Band minimum with Rashba spin–orbit coupling, in an oblique lattice with plane group p2

A spin-½ particle in the infinite plane has H = p² + 0.8 p₁σy − 0.8 p₂σx + V, where p₁ and p₂ are the components of −i∇ along ∇x and across it (on the side of ∇y), and

V = 0.4 C₁ + 0.2 C₂
C₁ = cos x
C₂ = cos(x + y)

The coordinates are the phases bᵢ·r of the cell's reciprocal basis, so ∇² = ∂x² + 0.5∂x∂y + 1.5∂y², with energies in units of ħ²b₁²/2m. Reciprocal vectors G = (h, j) have integer entries, and |G|² = h² + 0.5hj + 1.5j². Bound its least energy E₁ over all Bloch vectors. Γ is the point k = 0.

Bounds are rounded outwards (lower ones down, upper ones up), and squared distances are rounded up. Percentages come from the printed numbers.

Term by term, V ≥ v = −(0.4×1 + 0.2×1) = −0.6. First bound E₀, the least energy of p² + V, whose eigenfunction is positive and so fully symmetric.

function | t = p² | mean square
f₁ = 1 | 0 | 1
f₂ = cos x | 1 | 1/2
f₃ = cos y | 1.5 | 1/2
f₄ = cos(x + y) | 3 | 1/2
f₅ = cos 2x | 4 | 1/2
f₆ = cos(2x + y) | 6.5 | 1/2

C₁f₁ = f₂
C₂f₁ = f₄
Vf₁ = 0.4 f₂ + 0.2 f₄
C₁f₂ = (1/2) f₁ + (1/2) f₅
C₂f₂ = (1/2) f₃ + (1/2) f₆
Vf₂ = 0.2 f₁ + 0.1 f₃ + 0.2 f₅ + 0.1 f₆

Orthogonal to f₁ and f₂, p² + V ≥ t + v ≥ 1.5 − 0.6 = 0.9. So E = −0.084 is a lower bound if the Schur complement of p² + V − E on f₁ and f₂ is nonnegative. Each other function lowers that by at most the product of its couplings over t + v − E, which leaves [[a, b], [b, c]], with
a = 0.084 − 0.02/2.484 ≥ 0.0759
c = 0.542 − 0.005/0.984 − 0.02/3.484 − 0.005/5.984 ≥ 0.5303
b = 0.2
As a > 0 and ac ≥ b², E₀ ≥ −0.084. From above, f₁ + u f₂ has energy (0.4 u + 0.5 u²)/(1 + 0.5 u²), and u = −0.37 gives E₀ ≤ −0.074. More functions give −0.0822 ≤ E₀ ≤ −0.0821.

Without V the least energy is min [p² − 0.8 |p|] = −0.16, so E₁ ≥ −0.760. Multiplying the minimizing spinor plane wave by that eigenfunction gives E₁ ≤ E₀ − 0.16 ≤ −0.242. Completing squares, H = (p₁ + 0.4σy)² + (p₂ − 0.4σx)² − 0.32 + V. A gauge field, even a matrix one, can't bring the kinetic energy below that of the spinor's modulus, so this diamagnetic inequality gives E₁ ≥ E₀ − 0.32 ≥ −0.403. Or give a share s of p² to the spin terms and the rest to V, and add the two parts' least energies. These rows include the best of s = 0.1, 0.2, …, 0.9:

s | spin part ≥ | lattice part ≥ | E₁ ≥
0.5 | −0.320 | −0.146 | −0.466
0.7 | −0.229 | −0.205 | −0.434
0.9 | −0.178 | −0.337 | −0.515

V's symmetries, with the spin turned to match, and time reversal leave 1/2 of the zone, a polygon with corners (3/23, −12/23), (−3/23, 12/23), (14/23, −10/23), (9/23, 10/23) and (9/23, −13/23). Keep 78 spinor waves, and use H ≥ p² − 0.8 |p| − 0.6 on the rest, with |p| ≥ |G| − max |k|, in a Schur complement at energy 0.6, to get a lower matrix. Cut the domain into cells, and let μ be the lower matrix's least eigenvalue at k, which is at most the lowest band there. For any point c, μ − |k − c|² is concave in k, so its least value at the corners bounds the whole cell. With rounded entries, eight triangles give E₁ ≥ −0.346:

corners | μ there | c | squared distance to c | least difference
(0, 0), (−3/23, 12/23), (9/46, 5/23) | −0.153, −0.236, −0.280 | (0.04, 0.32) | 0.162, 0.073, 0.033 | −0.315
(3/23, −12/23), (0, 0), (6/23, −1/23) | −0.236, −0.153, −0.235 | (0.2, −0.28) | 0.101, 0.130, 0.095 | −0.337
(3/23, −12/23), (14/23, −10/23), (6/23, −1/23) | −0.236, −0.248, −0.235 | (0.3, −0.32) | 0.107, 0.098, 0.111 | −0.346
(3/23, −12/23), (14/23, −10/23), (9/23, −13/23) | −0.236, −0.248, −0.248 | (0.38, −0.48) | 0.071, 0.061, 0.011 | −0.309
(9/46, 5/23), (−3/23, 12/23), (9/23, 10/23) | −0.280, −0.236, −0.248 | (0.14, 0.38) | 0.039, 0.085, 0.075 | −0.323
(6/23, −1/23), (0, 0), (9/23, 10/23) | −0.235, −0.153, −0.248 | (0.29, 0.21) | 0.101, 0.181, 0.098 | −0.346
(6/23, −1/23), (1/2, 0), (9/23, 10/23) | −0.235, −0.237, −0.248 | (0.33, 0.2) | 0.103, 0.072, 0.094 | −0.342
(6/23, −1/23), (14/23, −10/23), (1/2, 0) | −0.235, −0.248, −0.237 | (0.49, −0.23) | 0.084, 0.065, 0.081 | −0.319

Ritz's value at about (0.548, −0.240), found by the bisection below, gives E₁ ≤ −0.289660. The slack is the distance to the best upper bound, as a share of E₀ − E₁ ≈ 0.208. Now bisect the worst cell repeatedly, each half keeping its parent's bound if that is better. Here the corner values and distances aren't rounded.

method | E₁ ≥ | slack | time
diamagnetic | −0.403 | 54% | –
sharing, s = 0.7 | −0.434 | 69% | –
three triangles | −0.647 | 172% | 15 ms
eight triangles | −0.344 | 26% | 50 ms
30 triangles | −0.2983 | 4.2% | 0.2 s
120 triangles | −0.289708 | 0.023% | 0.9 s

So −0.289708 ≤ E₁ ≤ −0.289660. At Γ the band is at least −0.153, so the minimum isn't there. The spin terms gain between 1.29 and 1.30 times what they do without V. At other couplings:

spin–orbit terms times | E₀ − E₁ | without V | a near-best k
0.5 | [0.049, 0.050] | 0.040 | (0.05, −0.16)
1 | [0.207, 0.208] | 0.160 | (0.55, −0.24)
1.5 | [0.461, 0.462] | 0.360 | (0.60, −0.38)